The anatomy of a DQG certificate for nitric acid (HNO₃) with O1–H at 1.9 Å, (8e, 8o)

The model geometry is planar Cs, with these bond lengths in Å: N–O1 1.38; N–O2 1.19; N–O3 1.20; O1–H 0.97. Angles: O2–N–O1 114°, O3–N–O1 116°, H–O1–N 104°. Dihedral: O2–N–O1–H 180°. From there O1–H is set to 1.9 Å, the pieces moving rigidly. H is the Coulomb Hamiltonian of 8 electrons in the 8 natural orbitals of a ¹A′ CASSCF/cc-pVDZ solution, with 12 inner orbitals (10 a′, 2 a″) kept full. This finite model is defined by its integrals in double precision, and its lower bounds say nothing about the continuum.

Orbitals (Cs labels; main atomic weights):
1 (a′): σ(N–O3); O3 2p 47%, N 2p 23%
2 (a′): σ(N–O1); O1 2p 51%, N 2p 32%
3 (a″): π(N–O3); O3 2p 69%, N 2p 23%
4 (a′): σ(O1–H); O1 2p 59%, H 1s 40%
5 (a′): σ*(O1–H); H 1s 59%, O1 2p 38%
6 (a″): π*(N–O2, N–O3); N 2p 45%, O3 2p 29%
7 (a′): σ*(N–O1); O1 2p 33%, N 2s 25%, N 2p 21%
8 (a′): σ*(N–O3); N 2p 39%, O3 2p 29%

The determinant Φ with occupations |22220000⟩ lies at −279.2441 hartree. E is H's lowest singlet eigenvalue, in millihartree (mEh) from there, and −E will be called the correlation energy. Which spin and symmetry blocks of the D, Q and G conditions carry the lower bound, and which squares hold its slack?

Energy bounds are rounded outwards (lower ones down, upper ones up). The gaps and percentages that follow come from the printed numbers, except the channels' shares in Φ and Ψ, which are rounded to add up to 100%.

⟨H⟩ is linear in the one- and two-electron density matrices (the moments), so its minimum under conditions that every state obeys is a lower bound, here certified in interval arithmetic. The minimizing moments are called the optimum. With annihilators a, occupations n = a†a and their total N, ⟨B†B⟩ ≥ 0 for any linear combination B of monomials aa (D), a†a† (Q) or a†a (G). For aaa (T1) or a†aa (T2), the three-electron terms cancel in ⟨B†B + BB†⟩ ≥ 0. T2′ is ⟨B†B + CC†⟩ ≥ 0, where C is of type a†aa and B adds single annihilators to it. The moments are spin-invariant, and obey the sum rules ⟨X(N − 8)⟩ = ⟨XS_z⟩ = 0 for X = 1 or a†a. So the 8 electrons form 10 singlet and 18 triplet pairs, as do the 8 holes. The singlet operators are P(p,q) = (a_p↑a_q↓ + a_q↑a_p↓)/√2, P(p,p) = a_p↑a_p↓ and C(p,q) = (a†_p↑a_q↑ + a†_p↓a_q↓)/√2, and the triplets are represented by R(p,q) = a_p↑a_q↑ and M(p,q) = a†_p↑a_q↓. Each condition thus splits into a singlet and a triplet channel, which are matrices with a row for each operator.

Full CI (924 ¹A′ functions) gives a state Ψ with the leading weights |22220000⟩ 0.782, |22202000⟩ 0.154, |22020200⟩ 0.018, |20220020⟩ 0.0081, |12120101⟩ 0.0052, |22002200⟩ 0.0038 and occupations 1.976, 1.960, 1.938, 1.666, 0.334, 0.062, 0.040, 0.024. Ψ proves E ≤ −223.612 and is numerically exact, so a lower bound's gap to that is its own slack. DQG gives E ≥ −235.38 in 0.8 s, a gap of 11.768 mEh, or 5.3% of the correlation energy.

The multipliers found write H − L = Σ w B†B, with L the bound and w ≥ 0 in mEh, up to the sum rules and the spin average. So in Φ the squares add up to −L = 235.38 mEh. These are the largest, with the leading terms of each normalized B (all such details are uncertified).
block | terms of B that annihilate Φ | its other terms | w | ⟨B†B⟩ in Φ | product
G singlet A′ | 0.47 C(1,8) + 0.36 C(3,6) + 0.27 C(7,8) + … | −0.24 C(3,3) + 0.22 C(2,2) + 0.16 C(4,4) − 0.15 C(1,1) + 0.13 C(6,3) + … | 1757 | 0.031 | 54.5
G singlet A′ | 0.56 C(4,5) − 0.41 C(2,7) − 0.33 C(5,5) + … | −0.32 C(4,4) + 0.27 C(5,4) + 0.16 C(1,1) + 0.09 C(3,3) + 0.08 C(2,2) + … | 617 | 0.081 | 50.0
G singlet A′ | 0.51 C(2,7) + 0.39 C(2,8) − 0.38 C(1,7) + … | −0.28 C(4,4) + 0.19 C(1,1) + 0.09 C(3,3) + 0.09 C(6,3) + 0.08 C(7,2) + … | 1421 | 0.027 | 38.4
G triplet A′ | 0.68 M(2,7) + 0.30 M(2,2) + 0.26 M(2,8) + … | −0.09 M(7,2) + 0.07 M(5,4) − 0.03 M(8,2) + 0.03 M(7,1) − 0.02 M(6,3) | 774 | 0.015 | 11.6
That is 66% of the sum.

In Ψ they add up to the gap, and the bound would be exact if every B annihilated Ψ. These are the largest there.
block | terms of B that annihilate Φ | its other terms | w | ⟨B†B⟩ in Ψ | product
G singlet A′ | 0.47 C(1,8) + 0.36 C(3,6) + 0.27 C(7,8) + … | −0.24 C(3,3) + 0.22 C(2,2) + 0.16 C(4,4) − 0.15 C(1,1) + 0.13 C(6,3) + … | 1757 | 0.00060 | 1.05
G triplet A′ | 0.68 M(2,7) + 0.30 M(2,2) + 0.26 M(2,8) + … | −0.09 M(7,2) + 0.07 M(5,4) − 0.03 M(8,2) + 0.03 M(7,1) − 0.02 M(6,3) | 774 | 0.00099 | 0.766
G singlet A′ | 0.51 C(2,7) + 0.39 C(2,8) − 0.38 C(1,7) + … | −0.28 C(4,4) + 0.19 C(1,1) + 0.09 C(3,3) + 0.09 C(6,3) + 0.08 C(7,2) + … | 1421 | 0.00050 | 0.711
G singlet A′ | 0.54 C(2,4) + 0.47 C(5,7) − 0.30 C(6,6) + … | −0.26 C(3,3) + 0.12 C(4,4) + 0.09 C(1,1) + 0.05 C(2,2) + … | 76.1 | 0.0091 | 0.693
That is 27% of the sum.

Each channel's share of those two sums, over all its squares before rounding, and the bound without it:
channel | rows | in Φ | in Ψ | E ≥ without it | factor on the gap
D singlet | 36 | 6% | 7% | −240.27 | ×1.42
D triplet | 28 | < 1% | 3% | −236.16 | ×1.07
Q singlet | 36 | 8% | 8% | −239.80 | ×1.38
Q triplet | 28 | < 1% | 4% | −235.79 | ×1.03
G singlet | 64 | 70% | 59% | −1067 | ×71.7
G triplet | 64 | 16% | 19% | −248.6 | ×2.12

Without the G singlet, the optimum violates G, for example on orbitals 3 [π(N–O3)], 4 [σ(O1–H)], 5 [σ*(O1–H)] and 6 [π*(N–O2, N–O3)]. Take B₁ = a†₅↑a₃↑, B₂ = a†₄↑a₆↑ and B₃ = a†₅↑a₆↑.
rounded mean of | Ψ | optimum
B₁†B₁ = n₃↑(1−n₅↑) = n₃↑ − n₃↑n₅↑ | 0.807 | 0.455
B₂†B₂ = (1−n₄↑)n₆↑ = n₆↑ − n₄↑n₆↑ | 0.005 | 0.100
B₃†B₃ = (1−n₅↑)n₆↑ = n₆↑ − n₅↑n₆↑ | 0.025 | 0.057
B₁†B₂ = a†₃↑a₅↑a†₄↑a₆↑ = a†₃↑a†₄↑a₆↑a₅↑ | 0.008 | 0.181
B₁†B₃ = (1 − n₅↑)a†₃↑a₆↑ | −0.001 | −0.122
B₂†B₃ = −n₆↑a†₅↑a₄↑ | 0.000 | 0.068
For B = B₁ − 2B₂ + 2B₃, the last column gives ⟨B†B⟩ = 0.455 + 4×0.100 + 4×0.057 − 4×0.181 − 4×0.122 − 8×0.068 = −0.673, against 0.891 in Ψ.

Without the G triplet, the optimum violates G, for example on orbitals 3 [π(N–O3)], 4 [σ(O1–H)], 5 [σ*(O1–H)] and 6 [π*(N–O2, N–O3)]. Take B₁ = a†₅↑a₄↓, B₂ = a†₄↑a₅↓ and B₃ = a†₃↑a₆↓.
rounded mean of | Ψ | optimum
B₁†B₁ = n₄↓(1−n₅↑) = n₄↓ − n₄↓n₅↑ | 0.831 | 0.832
B₂†B₂ = (1−n₄↑)n₅↓ = n₅↓ − n₄↑n₅↓ | 0.165 | 0.161
B₃†B₃ = (1−n₃↑)n₆↓ = n₆↓ − n₃↑n₆↓ | 0.024 | 0.029
B₁†B₂ = a†₄↓a₅↑a†₄↑a₅↓ = −a†₄↑a†₄↓a₅↓a₅↑ | 0.370 | 0.367
B₁†B₃ = a†₄↓a₅↑a†₃↑a₆↓ = −a†₃↑a†₄↓a₆↓a₅↑ | 0.000 | 0.082
B₂†B₃ = a†₅↓a₄↑a†₃↑a₆↓ = −a†₃↑a†₅↓a₆↓a₄↑ | 0.000 | 0.008
For B = B₁ − 2B₂ − B₃, the last column gives ⟨B†B⟩ = 0.832 + 4×0.161 + 0.029 − 4×0.367 − 2×0.082 + 4×0.008 = −0.095, against 0.035 in Ψ.

Without the D singlet, the optimum violates D, for example on orbitals 4 [σ(O1–H)], 5 [σ*(O1–H)] and 6 [π*(N–O2, N–O3)]. Take B₁ = a₆↓a₆↑ and B₂ = a₅↓a₄↑.
rounded mean of | Ψ | optimum
B₁†B₁ = n₆↑n₆↓ | 0.024 | 0.028
B₂†B₂ = n₄↑n₅↓ | 0.002 | 0.003
B₁†B₂ = a†₆↑a†₆↓a₅↓a₄↑ | 0.000 | −0.022
In the last column the cross term's size exceeds the Cauchy–Schwarz limit √(0.028×0.003) = 0.009. For B = B₁ + B₂, ⟨B†B⟩ = 0.028 + 0.003 − 2×0.022 = −0.013, against 0.026 in Ψ.

Without the Q singlet, the optimum violates Q, for example on orbitals 2 [σ(N–O1)], 4 [σ(O1–H)] and 5 [σ*(O1–H)]. Take B₁ = a†₅↑a†₅↓, B₂ = a†₄↑a†₄↓ and B₃ = a†₂↑a†₂↓.
rounded mean of | Ψ | optimum
B₁†B₁ = (1−n₅↑)(1−n₅↓) = 1 − n₅↑ − n₅↓ + n₅↑n₅↓ | 0.831 | 0.825
B₂†B₂ = (1−n₄↑)(1−n₄↓) = 1 − n₄↑ − n₄↓ + n₄↑n₄↓ | 0.165 | 0.163
B₃†B₃ = (1−n₂↑)(1−n₂↓) = 1 − n₂↑ − n₂↓ + n₂↑n₂↓ | 0.014 | 0.017
B₁†B₂ = a₅↓a₅↑a†₄↑a†₄↓ = a†₄↑a†₄↓a₅↓a₅↑ | −0.370 | −0.368
B₁†B₃ = a₅↓a₅↑a†₂↑a†₂↓ = a†₂↑a†₂↓a₅↓a₅↑ | −0.004 | −0.039
B₂†B₃ = a₄↓a₄↑a†₂↑a†₂↓ = a†₂↑a†₂↓a₄↓a₄↑ | 0.002 | −0.012
For B = B₁ + 2B₂ + 2B₃, the last column gives ⟨B†B⟩ = 0.825 + 4×0.163 + 4×0.017 − 4×0.368 − 4×0.039 − 8×0.012 = −0.179, against 0.067 in Ψ.

Without the D triplet, the optimum violates D, for example on orbitals 1 [σ(N–O3)], 2 [σ(N–O1)], 7 [σ*(N–O1)] and 8 [σ*(N–O3)]. Take B₁ = a₇↑a₁↑, B₂ = a₈↑a₁↑ and B₃ = a₈↑a₂↑.
rounded mean of | Ψ | optimum
B₁†B₁ = n₁↑n₇↑ | 0.0149 | 0.0145
B₂†B₂ = n₁↑n₈↑ | 0.0055 | 0.0057
B₃†B₃ = n₂↑n₈↑ | 0.0068 | 0.0051
B₁†B₂ = n₁↑a†₇↑a₈↑ | 0.0043 | 0.0057
B₁†B₃ = a†₁↑a†₇↑a₈↑a₂↑ | 0.0008 | −0.0003
B₂†B₃ = n₈↑a†₁↑a₂↑ | −0.0043 | −0.0054
For B = B₁ − 2B₂ − 2B₃, the last column gives ⟨B†B⟩ = 0.0145 + 4×0.0057 + 4×0.0051 − 4×0.0057 + 4×0.0003 − 8×0.0054 = −0.0071, against 0.0093 in Ψ.

Dropping a single symmetry block of G gives these lower bounds, and factors on the gap.
symmetry | rows | singlet | triplet
A′ | 40 | −1062 (×71.2) | −248.4 (×2.11)
A″ | 24 | −241.01 (×1.48) | −235.43 (×1.00)

Adding three-index channels to DQG, one at a time:
added | rows | E ≥ | gap closed | seconds
T1 doublet | 168 | −228.26 | 61% | 1.5
T1 quartet | 56 | −233.66 | 15% | 0.9
T2′ doublet | 520 | −224.242 | 95% | 7.9
T2′ quartet | 224 | −228.53 | 58% | 1.7
all four | 968 | −224.240 | 95% | 11